Certifying the spin gap of an 11-site piece of the triangular lattice in the Hubbard model

The sites, with one orbital each, lie on a triangular grid:

   1   2   3   4
 5       6       7
   8   9  10  11

The 14 nearest-neighbour bonds are 1–2–3–4, 8–9–10–11, 1–5, 2–6, 3–6, 4–7, 5–8, 6–9, 6–10 and 7–11. The Hamiltonian is H = −t Σ hᵢⱼ + U Σ nᵢ↑nᵢ↓, where hᵢⱼ = Σσ (c†ᵢσ cⱼσ + h.c.) hops along a bond. Here t = −1 and U = 4, so energies are in units of |t|.

For six electrons in this finite lattice model, E(S) is the lowest energy with total spin S. Which spin lies lowest, and by how much?

Bounds are rounded outwards (lower ones down, upper ones up). Gaps and ratios come from the rounded numbers.

The one-electron levels are −2 (twice), −1.618, −1.115, −0.618 (twice), 0.618, 1.254, 1.618 (twice) and 2.861, so six free electrons close a shell below a gap of 0.503. Site by site, the frontier orbitals are (0.26, −0.43, 0.43, −0.26, 0, 0, 0, −0.26, 0.43, −0.43, 0.26) at −1.618 and (0.23, 0.16, 0.16, 0.23, −0.42, −0.57, −0.42, 0.23, 0.16, 0.16, 0.23) at −1.115.

S | multiplets | free electrons | E(S) ≤ (Lanczos vector)
0 | 9,075 | −11.24 | −9.244
1 | 13,068 | −10.73 | −8.984
2 | 4,620 | −9.35 | −8.393
3 | 462 | −7.97 | −7.969

The trial states suggest Δ = E(1) − E(0) ≈ 0.260, but a positive lower bound on Δ needs a lower bound on E(1) above −9.244. We minimize ⟨H⟩ over moments for which ⟨A†B⟩ is a positive semidefinite matrix, and verify the dual solution in interval arithmetic. The sector enters as ⟨A†Z⟩ = 0 for Z = Σnᵢ − 6 and the total Sᶻ − S and S⁺, which annihilate a multiplet's top state. Moments are averaged over the four permutations of the sites that preserve H. Rung 0 draws A and B from 1, cᵢσ, nᵢ, nᵢ↑nᵢ↓, cᵢ↑cᵢ↓ and the spins Sᵢ, and each later rung adds a family, all together with adjoints, spin-rotated images and i ↔ j.

rung | added | moments | seconds | E(0) ≥ | E(1) ≥ | Δ ≥ | Δ ≤
0 | – | 127 and 225 | 0.2 | −11.237 | −10.733 | −1.489 | 2.253
1 | nᵢ↓cᵢ↑ on the 11 sites | 174 and 319 | 0.3 | −10.201 | −9.921 | −0.677 | 1.217
2 | Sᶻᵢcⱼ↑ + S⁻ᵢcⱼ↓ on the 14 bonds | 394 and 775 | 1.0 | −9.664 | −9.455 | −0.211 | 0.680
3 | Sᶻᵢcₖ↑ + S⁻ᵢcₖ↓ on the 18 pairs i, k two bonds apart | 895 and 1880 | 6.9 | −9.528 | −9.352 | −0.108 | 0.544
4 | c†ᵢσ cⱼσ′ and cᵢσ cⱼσ′ on the 14 bonds | 1118 and 2462 | 11 | −9.521 | −9.326 | −0.082 | 0.537
5 | nᵢcⱼ↑ on the 14 bonds | 1616 and 3493 | 30 | −9.495 | −9.282 | −0.038 | 0.511

No rung proves Δ > 0: the last leaves 0.298 between the bounds on E(1), which is 1.1 times the expected gap. The differences of each rung's two lower bounds, 0.280, 0.209, 0.176, 0.195 and 0.213 from rung 1 on, are only estimates. At rung 3, a rotation-invariant mixture with only ⟨S²⟩ ≥ 2 has 895 moments and gives E(1) ≥ −9.527, a loss of 0.175. Keeping Sᶻ = 1 but dropping the condition on S⁺ gives −9.353, a loss of 0.001.

Some uncertified moments at rung 5, beside the symmetry-averaged trial states', are:

moment | S = 0, optimum | S = 0, trial | S = 1, optimum | S = 1, trial
⟨Sᶻ₁⟩ | 0.000 | 0.000 | 0.059 | 0.031
⟨Sᶻ₂⟩ | 0.000 | 0.000 | 0.109 | 0.136
⟨Sᶻ₅⟩ | 0.000 | 0.000 | 0.067 | 0.034
⟨Sᶻ₆⟩ | 0.000 | 0.000 | 0.195 | 0.265
⟨h₁₂⟩ | −0.904 | −0.965 | −0.822 | −0.768
⟨h₁₅⟩ | −0.816 | −0.770 | −0.837 | −0.896
⟨h₂₃⟩ | −0.614 | −0.702 | −0.551 | −0.491
⟨h₂₆⟩ | −0.531 | −0.480 | −0.539 | −0.558
electrons per orbital at −2.000 | 1.781 | 1.799 | 1.708 | 1.785
electrons per orbital at −1.618 | 1.560 | 1.817 | 1.218 | 1.004
electrons per orbital at −1.115 | 0.501 | 0.197 | 0.850 | 1.068
electrons per orbital at −0.618 | 0.137 | 0.109 | 0.213 | 0.100

For other values of U the first rungs give these lower bounds on Δ.

U | E(0) ≤ | E(1) ≤ | difference | rung 1 | rung 2 | rung 3 | rung 4
−8 | −27.074 | −22.171 | 4.903 | 3.015 | 3.382 | 3.564 | 3.952
−2 | −13.582 | −12.674 | 0.908 | 0.287 | 0.478 | 0.523 | 0.633
1 | −10.488 | −10.076 | 0.412 | 0.220 | 0.328 | 0.350 | 0.357
2 | −9.941 | −9.594 | 0.347 | −0.143 | 0.114 | 0.174 | 0.192
8 | −8.608 | −8.435 | 0.173 | −1.189 | −0.523 | −0.400 | −0.369
16 | −8.193 | −8.076 | 0.117 | −1.523 | −0.728 | −0.605 | −0.569